Cutting an acyclic C₁₄H₁₆ hydrocarbon into fragments: lower bounds in the Hubbard model

The molecule is C₁₄H₁₆, with the SMILES C=CC=CC(=C)C(=CC=C)C(=C)C=C. Its 14 carbons, numbered in that order, have one π orbital each, and the 13 bonds are 1–2–3–4–5–6, 7–8–9–10, 11–12, 13–14, 5–7, 7–11 and 11–13. The Hamiltonian is H = −t Σ hᵢⱼ + U Σ nᵢ↑nᵢ↓, where hᵢⱼ = Σσ (c†ᵢσ cⱼσ + h.c.) hops along a bond. Here t = 1 and U = 2, so energies are in units of t.

We bound E₀, the lowest energy of this finite lattice model with 14 π electrons, using interacting pieces of at most six atoms.

Bounds are rounded outwards (lower ones down, upper ones up), unless marked “about”. Gaps and percentages come from the printed numbers.

From above, the best determinant found, which breaks spin symmetry with |n↑ − n↓| up to 0.63, gives −9.999 and a matrix-product state of bond dimension 200 gives E₀ ≤ −11.082, with a hopping energy of −15.6. For a lower bound, put xᵢ = nᵢ − 1 and qᵢ = xᵢ²/2. Since Σxᵢ = 0, the on-site terms equal 2Σqᵢ. If H is cut into pieces, E₀ is at least the sum of their lowest eigenvalues, each taken over all electron numbers N and spins S (Anderson's bound).

Start with the stars (an atom and its neighbours). A piece that lies inside a larger one is dropped. Each term is shared equally among those of the nine pieces that contain it. Like pieces share a row.

piece | how many | N, S | energy ≥
−h₁₂ − (1/2)h₂₃ + 2q₁ + q₂ + (2/3)q₃ | 3 | 3, 1/2 | −1.57666
−(1/2)(h₂₃ + h₃₄) + q₂ + (2/3)(q₃ + q₄) | 1 | 3, 1/2 | −1.01072
−(1/2)(h₃₄ + h₄₅) + (2/3)(q₃ + q₄ + q₅) | 1 | 3, 1/2 | −1.05126
−(1/2)(h₄₅ + h₅₇) − h₅₆ + (2/3)(q₄ + q₅) + 2q₆ + (1/2)q₇ | 1 | 4, 1 | −1.84946
−(1/2)(h₅₇ + h₇₈ + h₇,₁₁) + (2/3)(q₅ + q₈ + q₁₁) + (1/2)q₇ | 1 | 4, 1 | −1.36893
−(1/2)(h₇₈ + h₈₉) + (1/2)q₇ + (2/3)q₈ + q₉ | 1 | 3, 1/2 | −1.03440
−(1/2)(h₇,₁₁ + h₁₁,₁₃) − h₁₁,₁₂ + (1/2)q₇ + (2/3)q₁₁ + 2q₁₂ + q₁₃ | 1 | 4, 1 | −1.83020

So E₀ ≥ −3×1.57666 − 1.01072 − 1.05126 − 1.84946 − 1.36893 − 1.03440 − 1.83020 = −12.87495. The pieces' ground states disagree: ⟨h₄₅⟩ is 0.81 in {4, 5, 6, 7} but 1.36 in {3, 4, 5} (the trial state has 0.83), and ⟨q₇⟩ is 0.069 in {4, 5, 6, 7} but 0.217 in {5, 7, 8, 11} (the trial state has 0.183). Moving a little of a term to the piece where it contributes the higher energy raises the sum.

The next table tunes the shares, then adds a free-electron piece that spans the whole graph (its minimum is −Σ|one-electron levels|), and then lets overlapping pieces trade terms Sᵢ·Sⱼ, xᵢxⱼ and longer hops that cancel in the sum.

pieces | how many | atoms in each | equal | tuned | free piece | trades | gap/hopping energy | seconds
bonds | 13 | 2 | −19.994 | −19.926 | −14.452 | −14.452 | 22% | 1.4
stars | 9 | 3–4 | −12.875 | −11.846 | −11.845 | −11.823 | 4.8% | 1.5
connected triples | 15 | 3 | −14.005 | −12.964 | −12.422 | −12.388 | 8.4% | 2.8
connected sets of four | 20 | 4 | −14.444 | −11.720 | −11.719 | −11.540 | 2.9% | 11
bonds with all their neighbours | 8 | 4–6 | −13.070 | −11.596 | −11.596 | −11.387 | 2.0% | 20

For the bonds with all their neighbours, the three steps remove 74%, 0% and 11% of the equal shares' gap. Without the free piece, the tuned bonds do worse than simply dropping U, which gives about −16.81.

Here is a whole certificate on the bonds with all their neighbours, with the shares from the column “tuned” rounded. A piece's slack is its mean in the trial state less its bound.

piece | copies | N, S | energy ≥ | slack
−h₁₂ − 0.83h₂₃ − 0.22h₃₄ + 2q₁ + 1.87q₂ + 1.33q₃ − 0.39q₄ | 1 | 4, 0 | −1.956 | 0.045
−0.17h₂₃ − 0.32h₃₄ − 0.05h₄₅ + 0.13q₂ + 0.61q₃ + 0.53q₄ − 0.06q₅ | 1 | 3, 1/2 or 5, 1/2 | −0.524 | 0.058
−0.46h₃₄ − 0.81h₄₅ − 0.76h₅₆ − 0.4h₅₇ + 0.06q₃ + 1.88q₄ + 1.55q₅ + 1.54q₆ − 0.1q₇ | 1 | 5, 1/2 | −2.089 | 0.119
−0.14h₄₅ − 0.24h₅₆ − 0.33h₅₇ − 0.3h₇₈ − 0.18h₇,₁₁ − 0.02(q₄ + q₁₁) + 0.53q₅ + 0.46q₆ + 1.04q₇ + 0.1q₈ | 1 | 5, 1/2 or 7, 1/2 | −0.985 | 0.078
−0.03(h₅₇ + h₇,₁₁) − 0.05h₇₈ + 0.15q₇ + 0.06q₈ | 1 | tie, 3 to 5 electrons | −0.090 | 0.013
−0.24h₅₇ − 0.38h₇₈ − 0.51h₇,₁₁ − 0.48h₁₁,₁₂ − 0.22h₁₁,₁₃ − 0.02q₅ + 1.4q₇ + 0.08q₈ + 0.92q₁₁ + 0.97q₁₂ − 0.03q₁₃ | 1 | 6, 0 | −1.516 | 0.098
−0.27h₇₈ − (h₈₉ + h₉,₁₀) − 0.43q₇ + 1.76q₈ + 2(q₉ + q₁₀) | 1 | 4, 0 | −2.128 | 0.091
−0.28h₇,₁₁ − 0.52h₁₁,₁₂ − 0.78h₁₁,₁₃ − h₁₃,₁₄ − 0.06q₇ + 1.1q₁₁ + 1.03q₁₂ + 2.03q₁₃ + 2q₁₄ | 1 | 4, 0 or 6, 0 | −2.317 | 0.019

So E₀ ≥ −1.956 − 0.524 − 2.089 − 0.985 − 0.090 − 1.516 − 2.128 − 2.317 = −11.605. The slacks add up to 0.521, which is this certificate's gap up to rounding, and 23% of that lies in the piece on {3, 4, 5, 6, 7}. The best entry in the table of all the cuts gives −11.387 ≤ E₀ ≤ −11.082.